Weighted clusters for the spin-1/2 XXZ model on a bond-depleted triangular lattice, J = (1, 1, 1, 1), Δ = 3

Spins 1/2 sit on an infinite triangular lattice with 1/6 of its bonds removed. Its 2D cell has four sites (A1, A2, B1, B2), and B1(1,0) is B1 shifted by (1,0) cells. Each cell's ten bonds form four symmetry classes:
class 1, J₁ = 1: A1–B1, A1–B1(1,0), A2–B2, A2–B2(−1,0) (making chains)
class 2, J₂ = 1: A1–A2, A1–A2(1,0) (making chains)
class 3, J₃ = 1: A1–B2, A2–B1 (making dimers)
class 4, J₄ = 1: A1–B2(0,1), A2–B1(0,−1) (making dimers)
H = Σ J (SˣᵢSˣⱼ + SʸᵢSʸⱼ + Δ SᶻᵢSᶻⱼ) counts each bond once, with Δ = 3 and ħ = 1. Bound the ground-state energy per site, e.

Bounds are rounded outwards (lower ones down, upper ones up). Gaps and percentages come from the printed numbers.

Let t₁, t₂, t₃, t₄ be the means of ⟨SˣSˣ + SʸSʸ⟩ over each class and z₁, z₂, z₃, z₄ those of ⟨SᶻSᶻ⟩ over each class. Then e = t₁ + 0.5 t₂ + 0.5 t₃ + 0.5 t₄ + 3z₁ + 1.5 z₂ + 1.5 z₃ + 1.5 z₄. One bond splits by its total Sᶻ, with levels −1.25, −0.25, 0.75. Term by term, e ≥ −(5/2) × 1.25 = −3.1250.

Any state bounds e from above. These repeat a unit along the given cell vectors, perhaps with commuting or disjoint gates on top, so that interval arithmetic can evaluate them on the infinite lattice.
optimized unit | repeated by | e ≤
four unentangled spins | (1,0) (0,1) | −1.125 + 10⁻⁶
four spins with 10 commuting gates exp(−iθSᶻSᶻ), one a bond, in local axes | (1,0) (0,1) | −1.1985
one 16-site cluster | (2,0) (0,2) | −1.1829
one 16-site cluster joined by four 4-site gates | (2,1) (0,2) | −1.2019

For Anderson's cluster bound, spread one cell's total couplings, 4 for t₁, 2 for t₂, 2 for t₃, 2 for t₄, 12 for z₁, 6 for z₂, 6 for z₃ and 6 for z₄, over the matching terms in a cluster, to make an operator W. Averaged over its symmetry copies, ⟨W⟩ = 4e in the ground state, so e ≥ λ/4 for its lowest eigenvalue λ. The weights can be tuned, and other terms added with weights that cancel over equivalent places, since neither changes that average. These are six of 50 clusters tried with tuned weights, each the best trade-off of bound and simplicity in its size range, except V, picked as a weaker contrast:
I, A1 with four of its six neighbours and one further site: A1, B2, B2(0,1), A1(0,−1), A2, A2(1,0)
II, A1 with its six neighbours and one further site: A1, B2, B2(0,1), A1(0,−1), A2, A2(1,0), B1, B1(1,0)
III, A1 with its six neighbours and three further sites: A1, B2, B2(0,1), A1(0,1), A2, A2(1,0), B1, B1(1,0), A2(0,1), A2(1,1)
IV, A1 with its six neighbours and five further sites: A1, B2, B2(0,1), A1(0,1), A2, A2(1,0), B1, B1(1,0), A2(0,1), A2(1,1), A1(1,0), A1(−1,0)
V, a class-4 bond with its eight neighbours and two further sites: A1, B2(0,1), A1(0,1), B2, A1(0,−1), A2, A2(1,0), B1, B1(1,0), A2(0,1), A2(1,1), B2(0,2)
VI, A1 with its six neighbours and seven further sites: A1, B2, B2(0,1), A1(0,1), A2, A2(1,0), B1, B1(1,0), A2(0,1), A2(1,1), A1(1,0), A1(−1,0), B2(1,1), B2(−1,1)

The table has certified lower bounds on e, with the number of free weights in brackets. The gap is from a row's best bound to the best trial state's energy, relative to that energy's magnitude, 1.2019.
cluster | sites | bonds by class | equal weights | tuned weights | added pair terms | added four-site terms | gap | seconds
I | 6 | 2+2+1+2 | −1.3927 | −1.3279 (2) | none free | none free | 10% | 0.2
II | 8 | 4+2+3+2 | −1.3049 | −1.2680 (6) | none free | −1.2675 (8) | 5.5% | 0.4
III | 10 | 6+4+4+3 | −1.4394 | −1.2411 (12) | −1.2404 (18) | not run | 3.2% | 1
IV | 12 | 8+6+4+3 | −1.2987 | −1.2222 (16) | −1.2192 (32) | not run | 1.4% | 6
V | 12 | 6+4+4+5 | −1.4378 | −1.2393 (16) | −1.2373 (34) | not run | 2.9% | 10
VI | 14 | 10+6+4+5 | −1.3122 | −1.2196 (20) | −1.2163 (48) | not run | 1.2% | 26
On VI, tuned weights close 84% of the gap from −1.3122 and added pair terms 3.0%.

Number the sites of II from 1 to 8. Each row's terms share its weight evenly.
for | terms | equal weight | mean in a ground state of that W | tuned weight
t₁ | 1–7, 1–8 | 2 | −0.124 | 2.54
t₁ | 2–5, 2–6 | 2 | −0.121 | 1.46
t₂ | 1–5, 1–6 | 2 | 0.018 | 2
t₃ | 1–2 | 2/3 | −0.036 | 1.36
t₃ | 5–7, 6–8 | 4/3 | −0.212 | 0.64
t₄ | 1–3 | 1 | −0.345 | 1.04
t₄ | 2–4 | 1 | −0.164 | 0.96
z₁ | 1–7, 1–8 | 6 | −0.153 | 6.26
z₁ | 2–5, 2–6 | 6 | −0.211 | 5.74
z₂ | 1–5, 1–6 | 6 | 0.136 | 6
z₃ | 1–2 | 2 | −0.140 | 3.12
z₃ | 5–7, 6–8 | 4 | −0.231 | 2.88
z₄ | 1–3 | 3 | −0.227 | 4.67
z₄ | 2–4 | 3 | −0.232 | 1.33
Equal weights let z₁ be −0.211 on 2–5 but −0.153 on the equivalent 1–7. Tuning gives these two terms the weights 2.9 and 3.1, and both means become −0.214 in a mixture of the tuned W's lowest states. For total Sᶻ = 0, 1, 2, 3, 4, W's lowest levels are −5.0727, −4.7233, −5.0710, −2.8071, 7.5000. With these rounded weights, interval Cholesky factorization proves W ≥ −5.0728, so e ≥ −1.2682. The table's −1.2680 comes from a separate certificate, with the weights tuned to seven decimals.

The best lower bound is the table's entry for VI with added pair terms, whose certificate isn't printed. So −1.2163 ≤ e ≤ −1.2019, which is 0.0769 to 0.0913 below the unentangled state's −1.125. Diagonalizing 16 sites with periods (2,0) (0,2) gives an uncertified −1.2067.
uncertified mean | optimum of cluster VI | best trial state | difference × coefficient in e
t₁ | −0.0932 | −0.0770 | 0.0162
t₂ | −0.0251 | 0.0103 | 0.0177
t₃ | −0.0386 | −0.0692 | −0.0153
t₄ | −0.1295 | −0.0829 | 0.0233
z₁ | −0.2164 | −0.2323 | −0.0477
z₂ | −0.0025 | 0.2262 | 0.3431
z₃ | −0.0208 | −0.2310 | −0.3153
z₄ | −0.2284 | −0.2333 | −0.0074
The last column adds up to 0.0146, which differs from cluster VI's gap of 0.0144 owing to rounding.

Retuning cluster IV, without added terms, at other values of Δ gives these bounds, beside some of its uncertified means:
Δ | e ≥ | z₁ | z₂ | z₃ | z₄
0 | −0.4800 | −0.06 | −0.01 | −0.01 | −0.09
1 | −0.6457 | −0.11 | −0.03 | −0.04 | −0.15
2 | −0.9019 | −0.17 | −0.02 | −0.03 | −0.20
4 | −1.5708 | −0.23 | 0.001 | −0.01 | −0.24
5 | −1.9307 | −0.24 | 0.0003 | −0.01 | −0.24
7 | −2.6642 | −0.24 | 0.01 | −0.01 | −0.25
Used as a trial state at another Δ, the original ground state has energy e + (z₁ + 0.5 z₂ + 0.5 z₃ + 0.5 z₄)(Δ − 3), which can't be below that row's bound. Since e ≤ −1.2019, Δ = 5 gives z₁ + 0.5 z₂ + 0.5 z₃ + 0.5 z₄ ≥ (−1.9307 + 1.2019)/2 ≥ −0.365 and Δ = 2 gives z₁ + 0.5 z₂ + 0.5 z₃ + 0.5 z₄ ≤ (−0.9019 + 1.2019)/(−1) ≤ −0.300.